An image state above a dielectric film

A film of thickness d = 5 and permittivity 1.5 lies on a substrate of permittivity 4.5, so v = 0.05/z + 0.12Σ (−0.1)ⁿ⁻¹/(z + 5n) over n ≥ 1. In atomic units H = −½ d²/dz² + V on the continuum z > 0, with a hard wall at 0 and V = −v. Enclose E, the lowest level.

Bounds are rounded outwards (lower ones down, upper ones up), and coefficients so as to raise the parabola. Gaps and percentages come from the printed numbers.

Near 0, v ≈ 0.05/z + 0.02287, and far out v ≈ (7/44)/z − (60/121)/z². Since V ≥ −(7/44)/z, the Coulomb level with no nodes, n = 1, gives E ≥ −(7/44)²/(2·1²) = −49/3872. V is concave in z², so it lies below the parabola −0.01041 + 0.000008778z² that touches at z = 19. Its frequency is ω = √0.000017556, so E ≤ −0.01041 + 1.5ω ≤ −0.00412.

The positive function ψ = z (z + 5.9)^(0.3776) exp(−0.116z) has
  Hψ/ψ = V − 0.006728 + 0.052/z + 0.1078016/(z + 5.9) + 0.11750912/(z + 5.9)².
Interval arithmetic shows that this exceeds −0.00675 everywhere, so by Barta's theorem E does too.
Some values, each from the unrounded v:
z | z·v | V | parabola | Hψ/ψ
0.5 | 0.0604 | −0.121 | −0.0104 | −0.00376
2 | 0.0824 | −0.0412 | −0.0104 | −0.00641
4 | 0.100 | −0.0250 | −0.0103 | −0.00667
8 | 0.119 | −0.0149 | −0.00985 | −0.00673
10 | 0.124 | −0.0124 | −0.00953 | −0.00673
20 | 0.139 | −0.00693 | −0.00690 | −0.00672
40 | 0.148 | −0.00370 | 0.00363 | −0.00672
80 | 0.153 | −0.00191 | 0.0458 | −0.00672

Temple's E ≥ ⟨H⟩ − variance/(ρ − ⟨H⟩) needs a floor ρ under all but one level. Counting nodes in a staircase below V gives ρ = −0.00228. The trial φ = z (1 + 0.09z)exp(−0.14z) has Hφ = z (0.0109 − 0.000882z)exp(−0.14z) + (V + 0.05/z)φ, so ⟨H⟩ ≈ 0.004834 − 0.011536 = −0.006702, the first term being kinetic, with variance 1.67e-7. Subtracting 1.67e-7/0.00442 gives E ≥ −0.006740.

Lehmann's and Ritz's bounds from z (1 + (α − 0.05)z)exp(−αz), with a geometric sequence of α chosen afresh in each row. The moments (uncertified) are Ritz's, and the variance is that of the mixture with the highest Temple bound. Gaps are relative to the binding at the best upper bound.
functions | first α | ratio | ⟨z⟩ | ⟨v⟩ | variance | lower | upper | gap/binding | seconds, given the α
1 | 0.14 | – | 14.5 | 0.0115 | 1.7e-7 | −0.006740 | −0.006701 | 0.0058 | 0.01
2 | 0.12 | 1.5 | 15.2 | 0.0113 | 2.3e-8 | −0.0067191 | −0.0067142 | 7.3e-4 | 0.01
3 | 0.064 | 2 | 15.2 | 0.0113 | 1.7e-8 | −0.00671482 | −0.00671431 | 7.6e-5 | 0.02
5 | 0.08 | 1.5 | 15.2 | 0.0113 | 7.0e-10 | −0.006714498 | −0.006714482 | 2.4e-6 | 0.02
8 | 0.09 | 1.3 | 15.2 | 0.0113 | 5.0e-12 | −0.006714490565 | −0.006714490469 | 1.4e-8 | 0.03

So −0.006714490565 ≤ E ≤ −0.006714490469. Half of the variance comes from z < 9.5 with one function, and from z < 57 with 8. Relative to the binding energy, the earlier lower bounds fall short of the best upper one by 88% (Coulomb) and 0.53% (Barta). The state is bound by about 183 meV, 0.80 nm above the wall on average.

Some low levels:
level | parabola | lower | upper
1 | −0.00412 | −0.0067145 | −0.0067144
2 | −0.000958 | −0.0022240 | −0.0022239
3 | −0.000405 | −0.0011021 | −0.0011020
4 | −0.00022 | −0.0006567 | −0.0006566
The first two levels' upper bounds give binding energies in the ratio 3.0, against 4 for 1/z.